Randomly cut springs in a harmonic tetragonal lattice: the zero-point energy

Atoms of mass 1 on the infinite tetragonal lattice (square layers directly above one another) have one displacement x each. A site has 4 in-plane bonds and 2 interlayer bonds. A bond costs ½K(x_i − x_j)², with K = 4 (in-plane) and 1 (interlayer). Independently, with probability 1/5, each in-plane bond is removed.
Bound the quantum ground-state energy per atom, e, with ħ = 1.

Bounds and ranges, including those in percent, are rounded outwards (lower ends down, upper ends up). Gaps and other percentages come from the printed bounds.

Let ξ = 1 or 0 be the factor on an in-plane bond's stiffness, so that ξ_k = ⟨ξᵏ⟩ = 0.8 for every k ≥ 1. With D the force-constant matrix in mass-weighted coordinates, e = ½ tr √D per atom. This is 2.05421 to 2.05431 if every ξ = 1, and 0.63578 to 0.63708 if every ξ = 0. It is jointly concave in the ξ's and, as a trace norm, jointly convex in their square roots. By Jensen's inequality, the uniform crystal with ξ = 0.8 gives e ≤ 1.866, and that with ξ = 0.64 = ⟨√ξ⟩² gives e ≥ 1.698. Raising one ξ lowers D^(−1/2), and with it the slope of e in any other, so e is also concave in the probability. Two pure domains thus give e ≥ 4/5 × 2.05421 + 1/5 × 0.63578 ≥ 1.770.

At most μ₀ = 1 mode per atom can have ω > 0. The moments μ_k = tr Dᵏ per atom are sums over closed walks on the springs. Staying on one has the weight K(1/m_i + 1/m_j), and stepping to another at the same atom ±K/m. Using one in-plane bond j times brings a factor ξ_j:
μ₁ = 2 + 16ξ₁ = 14.8
μ₂ = 6 + 64ξ₁ + 128ξ₂ + 192ξ₁² = 282.48
μ₃ = 20 + 288ξ₁ + 768ξ₂ + 1152ξ₁² + 1024ξ₃ + 4608ξ₁ξ₂ + 1536ξ₁³ = 6156.832
μ₄ = 70 + 1280ξ₁ + 4096ξ₂ + 7424ξ₁² + 8192ξ₃ + 36864ξ₁ξ₂ + 12288ξ₁³ + 8192ξ₄ + 49152ξ₁ξ₃ + 27648ξ₂² + 79872ξ₁²ξ₂ + 8192ξ₁⁴ = 145515.6832

Now 2e sums ω over the modes, and μ_k sums ω²ᵏ. By Hölder's inequality, e ≤ ½√(μ₀μ₁) ≤ 1.9236 and e ≥ ½√(μ₁³/μ₂) ≥ 1.6938. Polynomials that are nonnegative for ω ≥ 0 and have no odd power beyond ω, summed over the modes, do better:
(ω − 3)²(ω − 5)²(ω² + 16ω + 79) = ω⁶ − 83ω⁴ + 3811ω² − 15360ω + 17775 ≥ 0, so 30720e ≤ 17775μ₀ + 3811μ₁ − 83μ₂ + μ₃, or e ≤ 1.8519.
ω(ω − 3)²(ω − 5)²(79ω³ + 1264ω² + 7201ω + 15360) = 79ω⁸ − 5597ω⁶ + 145549ω⁴ − 2066175ω² + 3456000ω ≥ 0, so 6912000e ≥ 2066175μ₁ − 145549μ₂ + 5597μ₃ − 79μ₄, or e ≥ 1.7981.

Such polynomials with n double roots need the moments up to μ_2n, and the best roots are Gauss nodes. The moments are exact, from an expansion in the fluctuations of ξ with the listed number of terms.
n | μ_2n/μ_(2n−1) | terms | e ≥ | e ≤ | gap/upper bound | seconds from n − 1 to n
2 | 23.6 | 155 | 1.803 | 1.851 | 2.6% | 0.003
3 | 26.0 | 1425 | 1.8276 | 1.8425 | 0.81% | 0.008
4 | 27.4 | 12564 | 1.8346 | 1.8407 | 0.33% | 0.05
5 | 28.4 | 108530 | 1.83717 | 1.84004 | 0.16% | 0.5
6 | 29.1 | 926140 | 1.83824 | 1.83979 | 0.084% | 6
In all, 1.83824 ≤ e ≤ 1.83979.

The random mixture lies 3.8% to 4.0% above two pure domains. At other probabilities, with n = 5:
probability | μ₁ | μ₂ | e ≥ | e ≤ | excess over domains
0.1 | 16.4 | 334.32 | 1.94775 | 1.95018 | 1.8% to 2.0%
0.25 | 14 | 258 | 1.7794 | 1.7827 | 4.6% to 4.9%
0.5 | 10 | 150 | 1.4612 | 1.4677 | 8.5% to 9.2%
0.75 | 6 | 66 | 1.0815 | 1.0953 | 9.0% to 10.6%
0.9 | 3.6 | 27.12 | 0.8174 | 0.8366 | 4.9% to 7.6%